Temple and Lehmann bounds for a well behind a barrier in the s wave

In the continuum in three dimensions, H = −∇² + V(r) (ħ = 1, mass ½), with V(r) = 40(r² − 2)e^(−r²/2). Bound the lowest level E with ℓ = 0, using N-term polynomials in r times r e^(−3.5r) or in r² times r e^(−4r²) as reduced radial functions. Errors are relative to the binding energy.

Bounds are rounded outwards (lower ones down, upper ones up), and Temple's parameter ρ is rounded down. Errors and the gap come from the printed numbers.

Temple's bound, E ≥ ⟨H⟩ − σ²/(ρ − ⟨H⟩) with σ² = ⟨H²⟩ − ⟨H⟩², follows from (H − E)(H − ρ) ≥ 0. It needs a ρ above ⟨H⟩ and no higher than the rest of this sector's spectrum. Interval arithmetic shows V ≥ −0.02 − 82.452909 sech²(1.1r). That Pöschl–Teller potential, a constant plus α²s(s − 1)/sinh²(αr) − α²b(b + 1) sech²(αr) with α = 1.1, s = 1 and b = 7.77, adds −α²(b − s − 2n)² to that constant for n nodes. It therefore has its second level at −0.02 − (1.1·4.77)² ≈ −27.55, so take ρ = −28. For reference, node counting gives −54.6176674 < E < −54.6176673. The tables give the N-term Ritz upper bound, that state's variance and Temple bound, and Lehmann's lower bound. Brackets give errors from the middle of the node count's interval.

For u = r e^(−3.5r), Hu/u = 7/r − 12.25 − 80e^(−0.5r²) + 40r²e^(−0.5r²). ⟨1/r⟩ = 7/2 = 3.5, ⟨e^(−0.5r²)⟩ ≈ 0.8933731 and ⟨r²e^(−0.5r²)⟩ ≈ 0.1864130, so ⟨H⟩ ≈ −51.76333. The square is 49/r² − 171.5/r + 150.0625 − 1120e^(−0.5r²)/r + 1960e^(−0.5r²) + 560r e^(−0.5r²) − 980r²e^(−0.5r²) + 6400e^(−r²) − 6400r²e^(−r²) + 1600r⁴e^(−r²), so ⟨H²⟩ ≈ 1200.5000 − 600.2500 + 150.0625 − 3701.5191 + 1751.0113 + 199.4965 − 182.6848 + 5185.1630 − 952.3242 + 98.9853 ≈ 3148.4405 and σ² ≈ 468.998. Temple subtracts 468.998/23.7633 ≈ 19.736.
With u normalized and ru added, the matrices of 1, H and H² are S ≈ [[1, 0.428571], [0.428571, 0.244898]], H ≈ [[−51.7633, −21.9461], [−21.9461, −10.2539]] and G ≈ [[3148.44, 1091.27], [1091.27, 531.782]]. From the unrounded entries, Ritz's equation is λ² + 67.2885λ + 802.708 ≈ 0. Lehmann's bound, the best Temple bound in the span, is the root below ρ of det(G − ρH − λ(H − ρS)), here λ² − 115.420λ − 10347.7 ≈ 0.
N | Ritz | its σ² | its Temple bound | Lehmann
1 | −51.7 (5.3%) | 469 | −71.5 (31%) | −71.5 (31%)
2 | −51.7 (5.3%) | 521.5 | −73.8 (35%) | −59.3 (8.6%)
3 | −53.79 (1.5%) | 63.1 | −56.3 (3.1%) | −55.27 (1.2%)
4 | −54.48 (0.25%) | 49.6 | −56.4 (3.3%) | −55.12 (0.92%)
6 | −54.550 (0.12%) | 22.0 | −55.38 (1.4%) | −54.72 (0.19%)
8 | −54.6139 (0.0069%) | 3.60 | −54.75 (0.24%) | −54.648 (0.056%)
At N = 8 (1.9 s), the Ritz state's innermost 1% of probability carries 84% of σ², and its outermost 1% carries 3%.

For u = r e^(−4r²), Hu/u = 24 − 64r² − 80e^(−0.5r²) + 40r²e^(−0.5r²). ⟨r²⟩ = 3/16 = 0.1875, ⟨e^(−0.5r²)⟩ = 64√17/289 ≈ 0.913075294 and ⟨r²e^(−0.5r²)⟩ = 192√17/4913 ≈ 0.161130934, so ⟨H⟩ ≈ −54.6007862. The square is 576 − 3072r² + 4096r⁴ − 3840e^(−0.5r²) + 12160r²e^(−0.5r²) − 5120r⁴e^(−0.5r²) + 6400e^(−r²) − 6400r²e^(−r²) + 1600r⁴e^(−r²), so ⟨H²⟩ ≈ 576.00000 − 576.00000 + 240.00000 − 3506.20913 + 1959.35216 − 242.64423 + 5363.53588 − 893.92265 + 62.07796 ≈ 2982.1900 and σ² ≈ 0.9441. Temple subtracts 0.9441/26.60 ≈ 0.03549.
Adding r²u gives S ≈ [[1, 0.1875], [0.1875, 0.0585938]], H ≈ [[−54.6008, −10.2448], [−10.2448, −2.49513]] and G ≈ [[2982.19, 560.148], [560.148, 119.543]]. From the unrounded entries, Ritz's equation is λ² + 79.04361λ + 1334.595 ≈ 0. Lehmann's is λ² + 75.15581λ + 1121.181 ≈ 0.
N | Ritz | its σ² | its Temple bound | Lehmann
1 | −54.6007 (0.031%) | 0.944 | −54.637 (0.035%) | −54.637 (0.035%)
2 | −54.6008 (0.031%) | 0.951 | −54.637 (0.035%) | −54.635 (0.032%)
3 | −54.61756 (0.00020%) | 0.00809 | −54.61787 (0.00037%) | −54.61785 (0.00033%)
4 | −54.617606 (0.00011%) | 0.00599 | −54.61784 (0.00032%) | −54.61782 (0.00028%)
6 | −54.61766686 (9.0×10⁻⁷%) | 0.0000646 | −54.6176693 (3.6×10⁻⁶%) | −54.6176691 (3.2×10⁻⁶%)
At N = 6 (0.1 s), the Ritz state's innermost 1% of probability carries 2% of σ², and its outermost 1% carries 67%. The node count's ρ = −25 would take Lehmann's bound to −54.6176685 (2.1×10⁻⁶%).

With ρ = −28, the tables give at best −54.6176691 ≤ E ≤ −54.61766686, a gap of 4.1×10⁻⁶%.